# A lower bound from separate bonds, with squares for the couplings between them: 4 electrons in 5 orbitals of ethylene beside beryllium dihydride, 4.40 Å apart

Ethylene beside beryllium dihydride, stacked in parallel 4.40 Å apart (atoms 1 to 6 are the first one's). Bond lengths in Å: C1–C2 1.32; C1–H4 1.08. We keep 4 electrons in 5 atom-centred combinations of RHF/6-31G orbitals, and freeze the other 18. They are 1 = sp(C1→H4), 2 = s(H4), 3 = p(C1), 4 = p(C2), 5 = p(Be). Only the Coulomb integrals (pp|qq) and the larger exchange integrals (pq|pq) are kept, and the mean field of the others is included in h. Off-diagonal elements of h that are smaller than 20 millihartree are dropped.

H = Σ h_pq E_pq + ½ Σ (pq|rs) (E_pq E_rs − δ_qr E_ps), where E_pq = a†_p↑ a_q↑ + a†_p↓ a_q↓. It is defined by these rounded integrals, in millihartree, with h_pq = h_qp and (pq|rs) = (qp|rs) = (rs|pq). Any others are zero.
h11 = −1872, h22 = −1449, h33 = −1675, h44 = −1252, h55 = −371, h12 = −423, h34 = −151
(11|11) = 811, (11|22) = 499, (11|33) = 612, (11|44) = 316, (11|55) = 123, (22|22) = 820, (22|33) = 377, (22|44) = 229, (22|55) = 117, (33|33) = 608, (33|44) = 330, (33|55) = 127, (44|44) = 608, (44|55) = 127, (55|55) = 366
(13|13) = 68

Proved bounds are rounded outwards, the gaps between them come from the printed numbers, and a number after “at most” is rounded up. Means, estimates and other approximate numbers below are rounded one at a time, so a list of them can miss its exact total in the last digit, and one that shows as zero may just be small. The bounds and gains that are used to compare choices come from unrounded coefficients, so a proof with rounded ones can differ from them. Choices that are combined are tuned again together, so their gains do not simply add.

The aim is to bound the lowest energy E of 4 electrons from below, while solving nothing larger than two orbitals. Write E12 for E_pq with p = 1 and q = 2, n1 = E11, T12 = E12 + E21, d1 = n1 (n1 − 1)/2 for double occupation, and |X|² = X†X.

An exchange integral K = (pq|pq) contributes −½ K n_p n_q − 2K S_p·S_q + K P_pq to H, where S_p is the spin in orbital p and P_pq = (E_pq² + E_qp²)/2 moves a pair. Between fragments, count its first term as part of the Coulomb repulsion.

## Choosing the fragments

Keep together pairs of orbitals that form bonds in the Hartree–Fock state, and give each fragment the number of electrons that it has there, rounded:
A: orbitals 1 and 2, joined by h12 = −423, with two electrons
B: orbitals 3 and 4, joined by h34 = −151, with two electrons
C: orbital 5, with no electrons
Solving each bond in the mean field of the rest gives occupations near m = (1.1, 0.9, 1, 1, 0). The potential that these put on each orbital from the other fragments is (894, 606, 975.1, 553.7, 494.6). Measure each fragment's excess of electrons Q, and each bond's dipole D, from them:
QA = n1 + n2 − 2, QB = n3 + n4 − 2, QC = n5
DA = (n1 − n2)/2 − 0.1, DB = (n3 − n4)/2

Then, with the mean field's double counting as the constant,
H = −1528.8 + HA + HB + HC + W − 136 S1·S3 + 68 P13
HA = −978 n1 − 843 n2 + 811 d1 + 820 d2 + 499 n1 n2 − 423 T12
HB = −699.9 n3 − 698.3 n4 + 608 d3 + 608 d4 + 330 n3 n4 − 151 T34
HC = 123.6 n5 + 366 d5
W = 375 QA QB + 120 QA QC + 205 QA DB + 127 QB QC + 144 QB DA + 6 QC DA + 114 DA DB

## A trial state

Each bond's lowest singlet comes from a 3 × 3 matrix. With the electrons created in the order of their orbitals, up before down, the fragments' states are close to
φA = 48|20⟩ + 50|↑↓⟩ − 50|↓↑⟩ + 36|02⟩, with ⟨HA⟩ ≈ −2032.2 and ⟨DA²⟩ ≈ 0.41
φB = 32|20⟩ + 50|↑↓⟩ − 50|↓↑⟩ + 32|02⟩, with ⟨HB⟩ ≈ −1261.7 and ⟨DB²⟩ ≈ 0.29
φC = |0⟩, with ⟨HC⟩ ≈ 0.0
From the unrounded means, their product Φ has an energy of about −4822.6. Mixing in a little of what the couplings do to it, in amounts that are tuned numerically with the whole of H, gives
ψ = (1 − 0.07 DA DB) Φ
and summing exactly over its determinants shows that E ≤ −4823.6.

## A first bound

Each P_pq − 2 S_p·S_q is at least −1, as its two parts act on different occupations, so the exchange contributes at least −68. W has only cross terms, and since 2xy ≥ −x² − y², it becomes a sum of squares once enough of each Q² and D² is added. What is added is subtracted from that fragment's Hamiltonian. The amounts are tuned numerically. A Q² costs nothing so long as the fragment still prefers its own number of electrons, but a D² costs its mean value, so the tuning keeps those small.

Completing squares exactly, with the last Q eliminated, confirms that
W + 481 QA² + 288 QB² + 182 QC² + 88 DA² + 107 DB² ≥ 0.
Subtract from each fragment's Hamiltonian all the terms that were added for it to complete squares, and also μQ, with μ = −65, which changes nothing as the Q add up to zero. Its lowest levels with each number of electrons, rounded down, are then these.

| fragment | 0 | 1 | 2 | 3 | 4 |
| --- | --- | --- | --- | --- | --- |
| A | −2054.9 | −1906.5 | −2069.0 | −1784.6 | −1809.9 |
| B | −1282.0 | −1229.9 | −1296.6 | −1230.1 | −1282.4 |
| C | 0.0 | 6.6 | 15.2 | none | none |

Adding the lowest of each gives E ≥ −1528.8 − 68 − 2069 − 1296.6 = −4962.4.

The lower bound is at most 138.8 below the upper bound. Evaluating each nonnegative part in ψ shows where that slack lies.

| part | slack |
| --- | --- |
| the bound on the exchange | 68.0 |
| the quadratic form | 64.9 |
| fragment A, above its lowest level | 1.7 |
| fragment B, above its lowest level | 4.1 |
| fragment C, above its lowest level | 0.0 |
| rounding of the total and of the rows above | 0.1 |

## What to improve

The couplings lower the energy from Φ to ψ by only about 1.0, as they act at second order, while this bound pays for them at first order. The cure is to use squares whose large part gives zero on Φ.

With the best coefficients, better squares would gain this much (computed, not proved).

| better squares for | gain |
| --- | --- |
| the exchange | 52.0 |
| the dipoles | 68.3 |

Treat the exchange and the dipoles. Together they could gain about 129.6.

Besides rounding, two things can make a proof fall short: its tuning leaves safety margins, and it doesn't split a coupling between two fragments if either unrounded part would be under a fifth of it.

## Squares for the exchange

The spin S_p of one orbital in a bond turns the bond's singlet into its triplet. So does the anti-Hermitian spin current S_pq − S_qp, where S_pq = ½ a_p† σ a_q with σ the Pauli matrices. A combination Y of the two annihilates the singlet if, apart from its sign, the current's coefficient is the covalent amplitude divided by the sum of the ionic ones. Rounding that gives
Y1 = S1 − 0.6(S12 − S21)

For a spin S_r in another fragment, summing over components, |α Y_p + ½ τ S_r|²/α = τ S_p·S_r + α |Y_p|² + (τ²/4α) S_r², and α can grow until an excited level of p's fragment comes down to its ground state. With tuned values, and rounding up,
−136 S1·S3 + 605|Y1|² + 7.7 S3² ≥ 0

Removing a pair from orbital p, with b_p = a_p↓ a_p↑, either starts from Q > 0 in its fragment or ends at Q < −1. With brackets for the projectors on these, and e_p = 1 − n_p + d_p for an empty orbital, the squares |α b_p [Q > 0] + τ b_q|²/α + |α′ b_p† [Q < −1] + τ b_q†|²/α′ give, after rounding up,
68 P13 + 568 d1 [QA > 0] + 8.2 d3 + 774 e1 [QA < −1] + 6 e3 ≥ 0

## Squares for the dispersion

Give half of each product of two dipoles to each of its bonds. The terms of W with a dipole are then Σ D V, where the fields are
VA = 144 QB + 6 QC + 57 DB
VB = 205 QA + 57 DA
D doesn't vanish on a bond's state φ, but the anti-Hermitian current E_pq − E_qp excites φ in nearly the same way. So R = D + y (E_pq − E_qp) nearly annihilates it, when y minimizes the length of Rφ:
RA = DA − 0.41(E12 − E21), with ⟨|RA|²⟩ ≈ 0.001 in φA
RB = DB − 0.32(E34 − E43), with ⟨|RB|²⟩ ≈ 0.000 in φB
The current drops out of the cross term of the square w |R + V/2w|² = w |R|² + D V + V²/4w, because it commutes with V. That replaces D V by −V²/4w, a polarization energy, and subtracts w |R|² from the bond's Hamiltonian. So w can grow until that brings one of the bond's other levels down to φ. Tuning all the coefficients together gives w = 263 for A and w = 312 for B. What is left of W is its terms with two Q, which we call W′.

## The improved bound

Completing squares exactly, with the last Q eliminated, confirms that
W′ − VA²/1052 − VB²/1248 + 278 QA² + 279 QB² + 61 QC² + 4 DA² + 5 DB² ≥ 0.
Subtract from each fragment's Hamiltonian all the terms that were added for it to complete squares, and also μQ, with μ = −66, which changes nothing as the Q add up to zero. Its lowest levels with each number of electrons, rounded down, are then these.

| fragment | 0 | 1 | 2 | 3 | 4 |
| --- | --- | --- | --- | --- | --- |
| A | −2020.7 | −2029.5 | −2034.5 | −2029.0 | −1565.7 |
| B | −1254.0 | −1212.4 | −1269.4 | −1211.7 | −1252.6 |
| C | 0.0 | 128.6 | 501.2 | none | none |

Adding the lowest of each gives E ≥ −1528.8 − 2034.5 − 1269.4 = −4832.7.

The lower bound is at most 9.1 below the upper bound. Evaluating each nonnegative part in ψ shows where that slack lies.

| part | slack |
| --- | --- |
| the squares for S1·S3 | 4.1 |
| the squares for P13 | 2.1 |
| the square with RA | 0.4 |
| the square with RB | 0.4 |
| the quadratic form | 1.1 |
| fragment A, above its lowest level | 0.8 |
| fragment B, above its lowest level | 0.2 |
| fragment C, above its lowest level | 0.0 |

## Result

So −4832.7 ≤ E ≤ −4823.6 is proved for this Hamiltonian. The window is 9.1 millihartree wide. Diagonalizing in floating point gives E ≈ −4825.4, which isn't part of the proof.

# The same method for 4 electrons in 5 orbitals of ethylene beside beryllium dihydride, 2.20 Å apart

Ethylene beside beryllium dihydride, stacked in parallel 2.20 Å apart (atoms 1 to 6 are the first one's). Its heavy atoms lie in the yz plane. Bond lengths in Å: C1–C2 1.32; C1–H4 1.08. We keep 4 electrons in 5 atom-centred combinations of RHF/6-31G orbitals, and freeze the other 18. They are 1 = sp(C1→H4), 2 = s(H4), 3 = p(C1), 4 = p(C2), 5 = pz(Be). Only the Coulomb integrals (pp|qq) and the larger exchange integrals (pq|pq) are kept, and the mean field of the others is included in h. Off-diagonal elements of h that are smaller than 20 millihartree are dropped.

H = Σ h_pq E_pq + ½ Σ (pq|rs) (E_pq E_rs − δ_qr E_ps), where E_pq = a†_p↑ a_q↑ + a†_p↓ a_q↓. It is defined by these rounded integrals, in millihartree, with h_pq = h_qp and (pq|rs) = (qp|rs) = (rs|pq). Any others are zero.
h11 = −1878, h22 = −1449, h33 = −1695, h44 = −1257, h55 = −730, h12 = −421, h15 = 27, h25 = 31, h34 = −154, h35 = 87, h45 = 86
(11|11) = 810, (11|22) = 501, (11|33) = 625, (11|44) = 317, (11|55) = 238, (22|22) = 828, (22|33) = 380, (22|44) = 230, (22|55) = 198, (33|33) = 632, (33|44) = 332, (33|55) = 248, (44|44) = 632, (44|55) = 248, (55|55) = 404
(13|13) = 70

The aim is to bound the lowest energy E of 4 electrons from below, while solving nothing larger than two orbitals.

## Choosing the fragments

Keep together pairs of orbitals that form bonds in the Hartree–Fock state, and give each fragment the number of electrons that it has there, rounded:
A: orbitals 1 and 2, joined by h12 = −421, with two electrons
B: orbitals 3 and 4, joined by h34 = −154, with two electrons
C: orbital 5, with no electrons
Solving each bond in the mean field of the rest gives occupations near m = (1.1, 0.9, 1, 1, 0). The potential that these put on each orbital from the other fragments is (907, 610, 991, 555.7, 936). Measure each fragment's excess of electrons Q, and each bond's dipole D, from them:
QA = n1 + n2 − 2, QB = n3 + n4 − 2, QC = n5
DA = (n1 − n2)/2 − 0.1, DB = (n3 − n4)/2

Then, with the mean field's double counting as the constant,
H = −1546.7 + HA + HB + HC + W + 27 T15 + 31 T25 + 87 T35 + 86 T45 − 140 S1·S3 + 70 P13
HA = −971 n1 − 839 n2 + 810 d1 + 828 d2 + 501 n1 n2 − 421 T12
HB = −704 n3 − 701.3 n4 + 632 d3 + 632 d4 + 332 n3 n4 − 154 T34
HC = 206 n5 + 404 d5
W = 379.25 QA QB + 218 QA QC + 211.5 QA DB + 248 QB QC + 148.5 QB DA + 40 QC DA + 123 DA DB

## A trial state

Each bond's lowest singlet comes from a 3 × 3 matrix. With the electrons created in the order of their orbitals, up before down, the fragments' states are close to
φA = 48|20⟩ + 50|↑↓⟩ − 50|↓↑⟩ + 36|02⟩, with ⟨HA⟩ ≈ −2014.8 and ⟨DA²⟩ ≈ 0.41
φB = 31|20⟩ + 50|↑↓⟩ − 50|↓↑⟩ + 31|02⟩, with ⟨HB⟩ ≈ −1265.9 and ⟨DB²⟩ ≈ 0.28
φC = |0⟩, with ⟨HC⟩ ≈ 0.0
From the unrounded means, their product Φ has an energy of about −4827.4. Mixing in a little of what the couplings do to it, in amounts that are tuned numerically with the whole of H, gives
ψ = (1 − 0.07 DA DB − 0.04 E51 − 0.04 E52 − 0.19 E53 − 0.19 E54) Φ
and summing exactly over its determinants shows that E ≤ −4897.8.

## A first bound

Each T lies between −2 and 2, so the hops between fragments contribute at least −462. Each P_pq − 2 S_p·S_q is at least −1, as its two parts act on different occupations, so the exchange contributes at least −70.

Completing squares exactly, with the last Q eliminated, confirms that
W + 482 QA² + 295 QB² + 228 QC² + 91 DA² + 117 DB² ≥ 0.
Subtract from each fragment's Hamiltonian all the terms that were added for it to complete squares, and also μQ, with μ = −55, which changes nothing as the Q add up to zero. Its lowest levels with each number of electrons, rounded down, are then these.

| fragment | 0 | 1 | 2 | 3 | 4 |
| --- | --- | --- | --- | --- | --- |
| A | −2039.0 | −1890.5 | −2052.8 | −1770.8 | −1797.0 |
| B | −1290.0 | −1236.0 | −1303.2 | −1235.3 | −1288.6 |
| C | 0.0 | 33.0 | 14.0 | none | none |

Adding the lowest of each gives E ≥ −1546.7 − 462 − 70 − 2052.8 − 1303.2 = −5434.7.

The lower bound is at most 536.9 below the upper bound.

| part | slack |
| --- | --- |
| the bound on the hops | 345.1 |
| the bound on the exchange | 70.0 |
| the quadratic form | 102.7 |
| fragment A, above its lowest level | 2.5 |
| fragment B, above its lowest level | 12.5 |
| fragment C, above its lowest level | 4.1 |

## What to improve

The couplings lower the energy from Φ to ψ by only about 70.4, as they act at second order, while this bound pays for them at first order.

For the hops, it may help to use each bond's bonding and antibonding orbitals, which are nearly full and nearly empty unless the bond is stretched. Name them after the bond, with a star for antibonding. Before normalizing, simple ones are
A = (1, 1) and A* = (1, −1) on orbitals 1 and 2, with ⟨nA*⟩ ≈ 0.02 in φA
B = (1, 1) and B* = (1, −1) on orbitals 3 and 4, with ⟨nB*⟩ ≈ 0.10 in φB
Between the normalized orbitals, the hops are
(58/√2) T(A, 5) − (4/√2) T(A*, 5) + (173/√2) T(B, 5) + (1/√2) T(B*, 5)

With the best coefficients, better squares would gain this much (computed, not proved).

| better squares for | gain |
| --- | --- |
| the hops as they stand | 319.3 |
| the hops in terms of bonding and antibonding orbitals | 341.6 |
| the exchange | 53.1 |
| the dipoles | 71.1 |

Combined with the exchange and the dipoles, the two ways of treating the hops would gain about 471.5 and 490.7 in all, when tuned together. Treat the hops in terms of bonding and antibonding orbitals, the exchange and the dipoles.

## Squares for the hops that Pauli's principle blocks

A hop τ T between two nearly full orbitals p and q can hardly act. Summing over spin, |α a_p† − τ a_q†|²/α = τ T_pq + α (2 − n_p) + (τ²/α)(2 − n_q), in which both new terms nearly vanish on Φ. Between two nearly empty orbitals, use |α a_p + τ a_q|²/α in the same way. With α tuned, and rounding up,
−(4/√2) T(A*, 5) + 6 nA* + 1.4 n5 ≥ 0
(1/√2) T(B*, 5) + 1.5 nB* + 0.4 n5 ≥ 0

## Squares for the charge transfer

Let [Q > 0] and [Q < 0] project on too many and too few electrons in the fragment of orbital p. Removing an electron from p either starts from Q > 0 or ends at Q < 0, so, summing over spin,
|α a_p [Q > 0] + τ a_q|²/α + |α′ a_p† [Q < 0] − τ a_q†|²/α′ = τ T_pq + α n_p [Q > 0] + (τ²/α) n_q + α′ (2 − n_p) [Q < 0] + (τ²/α′)(2 − n_q).
The terms with α and α′ act only on ionized fragments, whose levels have room to come down. A hop's coefficient can be split into a part τ for each of its ends, to use the room in both fragments. With tuned values, and rounding up,
(58/√2) T(A, 5) + 168 nA [QA > 0] + 10.1 n5 + 160(2 − nA) [QA < 0] + 10.6(2 − n5) ≥ 0
(173/√2) T(B, 5) + 368 n5 [QC > 0] + 40.7 nB ≥ 0

## Squares for the exchange

The spin S_p of one orbital in a bond turns the bond's singlet into its triplet. So does the anti-Hermitian spin current S_pq − S_qp, where S_pq = ½ a_p† σ a_q with σ the Pauli matrices. A combination Y of the two annihilates the singlet if, apart from its sign, the current's coefficient is the covalent amplitude divided by the sum of the ionic ones. Rounding that gives
Y1 = S1 − 0.6(S12 − S21)

With tuned values, and rounding up,
−140 S1·S3 + 201|Y1|² + 24.4 S3² ≥ 0

Removing a pair from orbital p, with b_p = a_p↓ a_p↑, either starts from Q > 0 in its fragment or ends at Q < −1. With brackets for the projectors on these, and e_p = 1 − n_p + d_p for an empty orbital, the squares |α b_p [Q > 0] + τ b_q|²/α + |α′ b_p† [Q < −1] + τ b_q†|²/α′ give
70 P13 + 450 d1 [QA > 0] + 10.9 d3 + 354 e1 [QA < −1] + 13.9 e3 ≥ 0

## Squares for the dispersion

The terms of W with a dipole are then Σ D V, where the fields are
VA = 148.5 QB + 40 QC + 61.5 DB
VB = 211.5 QA + 61.5 DA
D doesn't vanish on a bond's state φ, but the anti-Hermitian current E_pq − E_qp excites φ in nearly the same way. So R = D + y (E_pq − E_qp) nearly annihilates it, when y minimizes the length of Rφ:
RA = DA − 0.41(E12 − E21), with ⟨|RA|²⟩ ≈ 0.001 in φA
RB = DB − 0.31(E34 − E43), with ⟨|RB|²⟩ ≈ 0.000 in φB
Tuning all the coefficients together gives w = 378 for A and w = 370 for B.

## The improved bound

Completing squares exactly, with the last Q eliminated, confirms that
W′ − VA²/1512 − VB²/1480 + 229 QA² + 226 QB² + 38 QC² + 8 DA² + 6 DB² ≥ 0.
Subtract from each fragment's Hamiltonian all the terms that were added for it to complete squares, and also μQ, with μ = −205, which changes nothing as the Q add up to zero. Its lowest levels with each number of electrons, rounded down, are then these.

| fragment | 0 | 1 | 2 | 3 | 4 |
| --- | --- | --- | --- | --- | --- |
| A | −2003.9 | −2013.9 | −2018.7 | −2014.5 | −1285.9 |
| B | −1327.9 | −1359.5 | −1363.2 | −1099.4 | −807.9 |
| C | −21.2 | −17.5 | 314.2 | none | none |

Adding the lowest of each gives E ≥ −1546.7 − 2018.7 − 1363.2 − 21.2 = −4949.8.

The lower bound is at most 52.0 below the upper bound.

| part | slack |
| --- | --- |
| the squares for T(A, 5) | 14.0 |
| the squares for T(A*, 5) | 0.3 |
| the squares for T(B, 5) | 9.9 |
| the squares for T(B*, 5) | 0.2 |
| the squares for S1·S3 | 13.0 |
| the squares for P13 | 3.9 |
| the square with RA | 1.2 |
| the square with RB | 2.2 |
| the quadratic form | 4.2 |
| fragment A, above its lowest level | 0.6 |
| fragment B, above its lowest level | 2.0 |
| fragment C, above its lowest level | 0.5 |

## Result

So −4949.8 ≤ E ≤ −4897.8 is proved for this Hamiltonian. The window is 52.0 millihartree wide. Diagonalizing in floating point gives E ≈ −4904.8, which isn't part of the proof.

# The same method for 4 electrons in 5 orbitals of ethylene beside beryllium dihydride, 1.90 Å apart

Ethylene beside beryllium dihydride, stacked in parallel 1.90 Å apart (atoms 1 to 6 are the first one's). Bond lengths in Å: C1–C2 1.32; C1–H4 1.08. We keep 4 electrons in 5 atom-centred combinations of RHF/6-31G orbitals, and freeze the other 18. They are 1 = sp(C1→H4), 2 = s(H4), 3 = p(C1), 4 = p(C2), 5 = sp(Be). Only the Coulomb integrals (pp|qq) and the larger exchange integrals (pq|pq) are kept, and the mean field of the others is included in h. Off-diagonal elements of h that are smaller than 20 millihartree are dropped.

H = Σ h_pq E_pq + ½ Σ (pq|rs) (E_pq E_rs − δ_qr E_ps), where E_pq = a†_p↑ a_q↑ + a†_p↓ a_q↓. It is defined by these rounded integrals, in millihartree, with h_pq = h_qp and (pq|rs) = (qp|rs) = (rs|pq). Any others are zero.
h11 = −1880, h22 = −1446, h33 = −1765, h44 = −1359, h55 = −856, h12 = −418, h13 = −26, h15 = −49, h23 = −20, h25 = −61, h34 = −188, h35 = −159, h45 = −158
(11|11) = 808, (11|22) = 501, (11|33) = 620, (11|44) = 333, (11|55) = 270, (22|22) = 831, (22|33) = 375, (22|44) = 236, (22|55) = 219, (33|33) = 638, (33|44) = 366, (33|55) = 303, (44|44) = 639, (44|55) = 303, (55|55) = 436
(13|13) = 67

The aim is to bound the lowest energy E of 4 electrons from below, while solving nothing larger than two orbitals.

## Choosing the fragments

Keep together pairs of orbitals that form bonds in the Hartree–Fock state, and give each fragment the number of electrons that it has there, rounded:
A: orbitals 1 and 2, joined by h12 = −418, with two electrons
B: orbitals 3 and 4, joined by h34 = −188, with two electrons
C: orbital 5, with no electrons
Solving each bond in the mean field of the rest gives occupations near m = (1.1, 0.9, 1, 1, 0). The potential that these put on each orbital from the other fragments is (919.5, 611, 982.65, 578.7, 1100.1). Measure each fragment's excess of electrons Q, and each bond's dipole D, from them:
QA = n1 + n2 − 2, QB = n3 + n4 − 2, QC = n5
DA = (n1 − n2)/2 − 0.1, DB = (n3 − n4)/2

Then, with the mean field's double counting as the constant,
H = −1561.35 + HA + HB + HC + W − 26 T13 − 49 T15 − 20 T23 − 61 T25 − 159 T35 − 158 T45 − 134 S1·S3 + 67 P13
HA = −960.5 n1 − 835 n2 + 808 d1 + 831 d2 + 501 n1 n2 − 418 T12
HB = −782.35 n3 − 780.3 n4 + 638 d3 + 639 d4 + 366 n3 n4 − 188 T34
HC = 244.1 n5 + 436 d5
W = 382.625 QA QB + 244.5 QA QC + 196.25 QA DB + 303 QB QC + 154.25 QB DA + 51 QC DA + 114.5 DA DB

## A trial state

Each bond's lowest singlet comes from a 3 × 3 matrix. With the electrons created in the order of their orbitals, up before down, the fragments' states are close to
φA = 47|20⟩ + 50|↑↓⟩ − 50|↓↑⟩ + 36|02⟩, with ⟨HA⟩ ≈ −1993.8 and ⟨DA²⟩ ≈ 0.40
φB = 35|20⟩ + 50|↑↓⟩ − 50|↓↑⟩ + 35|02⟩, with ⟨HB⟩ ≈ −1460.3 and ⟨DB²⟩ ≈ 0.33
φC = |0⟩, with ⟨HC⟩ ≈ 0.0
From the unrounded means, their product Φ has an energy of about −5015.5. Mixing in a little of what the couplings do to it, in amounts that are tuned numerically with the whole of H, gives
ψ = (1 − 0.06 DA DB + 0.04 E31 + 0.03 E32 + 0.06 E51 + 0.06 E52 + 0.25 E53 + 0.26 E54) Φ
and summing exactly over its determinants shows that E ≤ −5189.8.

## A first bound

Each T lies between −2 and 2, so the hops between fragments contribute at least −946. Each P_pq − 2 S_p·S_q is at least −1, as its two parts act on different occupations, so the exchange contributes at least −67.

Completing squares exactly, with the last Q eliminated, confirms that
W + 456 QA² + 323 QB² + 276 QC² + 89 DA² + 104 DB² ≥ 0.
Subtract from each fragment's Hamiltonian all the terms that were added for it to complete squares, and also μQ, with μ = −96, which changes nothing as the Q add up to zero. Its lowest levels with each number of electrons, rounded down, are then these.

| fragment | 0 | 1 | 2 | 3 | 4 |
| --- | --- | --- | --- | --- | --- |
| A | −2016.9 | −1894.4 | −2030.9 | −1678.0 | −1580.9 |
| B | −1484.0 | −1414.4 | −1497.8 | −1414.5 | −1484.3 |
| C | 0.0 | 64.1 | 12.2 | none | none |

Adding the lowest of each gives E ≥ −1561.35 − 946 − 67 − 2030.9 − 1497.8 = −6103.05.

The lower bound is at most 913.3 below the upper bound.

| part | slack |
| --- | --- |
| the bound on the hops | 678.1 |
| the bound on the exchange | 67.0 |
| the quadratic form | 131.4 |
| fragment A, above its lowest level | 3.6 |
| fragment B, above its lowest level | 19.6 |
| fragment C, above its lowest level | 13.5 |
| rounding of the total and of the rows above | 0.1 |

## What to improve

The couplings lower the energy from Φ to ψ by only about 174.3, as they act at second order, while this bound pays for them at first order.

For the hops, it may help to use each bond's bonding and antibonding orbitals, which are nearly full and nearly empty unless the bond is stretched. Before normalizing, simple ones are
A = (1, 1) and A* = (1, −1) on orbitals 1 and 2, with ⟨nA*⟩ ≈ 0.02 in φA
B = (1, 1) and B* = (1, −1) on orbitals 3 and 4, with ⟨nB*⟩ ≈ 0.06 in φB
Between the normalized orbitals, the hops are
−23 T(A, B) − 23 T(A, B*) − 3 T(A*, B) − 3 T(A*, B*) − (110/√2) T(A, 5) + (12/√2) T(A*, 5) − (317/√2) T(B, 5) − (1/√2) T(B*, 5)

With the best coefficients, better squares would gain this much (computed, not proved).

| better squares for | gain |
| --- | --- |
| the hops as they stand | 529.9 |
| the hops in terms of bonding and antibonding orbitals | 606.6 |
| the exchange | 51.0 |
| the dipoles | 71.3 |

Combined with the exchange and the dipoles, the two ways of treating the hops would gain about 686.7 and 754.1 in all, when tuned together. Treat the hops in terms of bonding and antibonding orbitals, the exchange and the dipoles.

## Squares for the hops that Pauli's principle blocks

With α tuned, and rounding up,
−23 T(A, B) + 15.3(2 − nA) + 34.7(2 − nB) ≥ 0
−3 T(A*, B*) + 2.5 nA* + 3.6 nB* ≥ 0
(12/√2) T(A*, 5) + 23 nA* + 3.2 n5 ≥ 0
−(1/√2) T(B*, 5) + 2.3 nB* + 0.3 n5 ≥ 0

## Squares for the charge transfer

With tuned values, and rounding up,
−23 T(A, B*) + 206 nB* [QB > 0] + 2.6 nA + 27.4(2 − nB*) [QB < 0] + 19.4(2 − nA) ≥ 0
−3 T(A*, B) + 26 nA* [QA > 0] + 0.4 nB + 1.6(2 − nA*) [QA < 0] + 5.8(2 − nB) ≥ 0
−(110/√2) T(A, 5) + 260 nA [QA > 0] + 23.3 n5 + 151(2 − nA) [QA < 0] + 40.1(2 − n5) ≥ 0
−(317/√2) T(B, 5) + 429 n5 [QC > 0] + 117.2 nB ≥ 0

## Squares for the exchange

The spin S_p of one orbital in a bond turns the bond's singlet into its triplet. So does the anti-Hermitian spin current S_pq − S_qp, where S_pq = ½ a_p† σ a_q with σ the Pauli matrices. A combination Y of the two annihilates the singlet if, apart from its sign, the current's coefficient is the covalent amplitude divided by the sum of the ionic ones. Rounding that gives
Y1 = S1 − 0.6(S12 − S21)
Y3 = S3 − 0.71(S34 − S43)

With tuned values, and rounding up,
−102 S1·S3 + 85.2|Y1|² + 30.6 S3² ≥ 0
−32 S1·S3 + 39|Y3|² + 6.6 S1² ≥ 0

Removing a pair from orbital p, with b_p = a_p↓ a_p↑, either starts from Q > 0 in its fragment or ends at Q < −1. With brackets for the projectors on these, and e_p = 1 − n_p + d_p for an empty orbital, the squares |α b_p [Q > 0] + τ b_q|²/α + |α′ b_p† [Q < −1] + τ b_q†|²/α′ give
67 P13 + 265 d1 [QA > 0] + 17 d3 + 303 e1 [QA < −1] + 14.9 e3 ≥ 0

## Squares for the dispersion

The terms of W with a dipole are then Σ D V, where the fields are
VA = 154.25 QB + 51 QC + 57.25 DB
VB = 196.25 QA + 57.25 DA
D doesn't vanish on a bond's state φ, but the anti-Hermitian current E_pq − E_qp excites φ in nearly the same way. So R = D + y (E_pq − E_qp) nearly annihilates it, when y minimizes the length of Rφ:
RA = DA − 0.41(E12 − E21), with ⟨|RA|²⟩ ≈ 0.000 in φA
RB = DB − 0.35(E34 − E43), with ⟨|RB|²⟩ ≈ 0.000 in φB
Tuning all the coefficients together gives w = 430 for A and w = 387 for B.

## The improved bound

Completing squares exactly, with the last Q eliminated, confirms that
W′ − VA²/1720 − VB²/1548 + 201 QA² + 236 QB² + 78 QC² + 11 DA² + 5 DB² ≥ 0.
Subtract from each fragment's Hamiltonian all the terms that were added for it to complete squares, and also μQ, with μ = −253, which changes nothing as the Q add up to zero. Its lowest levels with each number of electrons, rounded down, are then these.

| fragment | 0 | 1 | 2 | 3 | 4 |
| --- | --- | --- | --- | --- | --- |
| A | −1992.1 | −2004.3 | −2008.5 | −2003.7 | −1143.7 |
| B | −1600.7 | −1711.1 | −1715.8 | −1704.9 | −1498.3 |
| C | −80.2 | −76.8 | 206.6 | none | none |

Adding the lowest of each gives E ≥ −1561.35 − 2008.5 − 1715.8 − 80.2 = −5365.85.

The lower bound is at most 176.1 below the upper bound.

| part | slack |
| --- | --- |
| the squares for T(A, B) | 11.2 |
| the squares for T(A, B*) | 14.7 |
| the squares for T(A*, B) | 2.2 |
| the squares for T(A*, B*) | 0.2 |
| the squares for T(A, 5) | 58.1 |
| the squares for T(A*, 5) | 1.4 |
| the squares for T(B, 5) | 48.4 |
| the squares for T(B*, 5) | 0.2 |
| the squares for S1·S3 | 19.6 |
| the squares for P13 | 5.7 |
| the square with RA | 1.5 |
| the square with RB | 2.4 |
| the quadratic form | 5.6 |
| fragment A, above its lowest level | 0.8 |
| fragment B, above its lowest level | 3.4 |
| fragment C, above its lowest level | 0.7 |

## Result

So, rounding outwards, −5365.9 ≤ E ≤ −5189.8 is proved for this Hamiltonian. The window is 176.1 millihartree wide. Diagonalizing in floating point gives E ≈ −5212.5, which isn't part of the proof.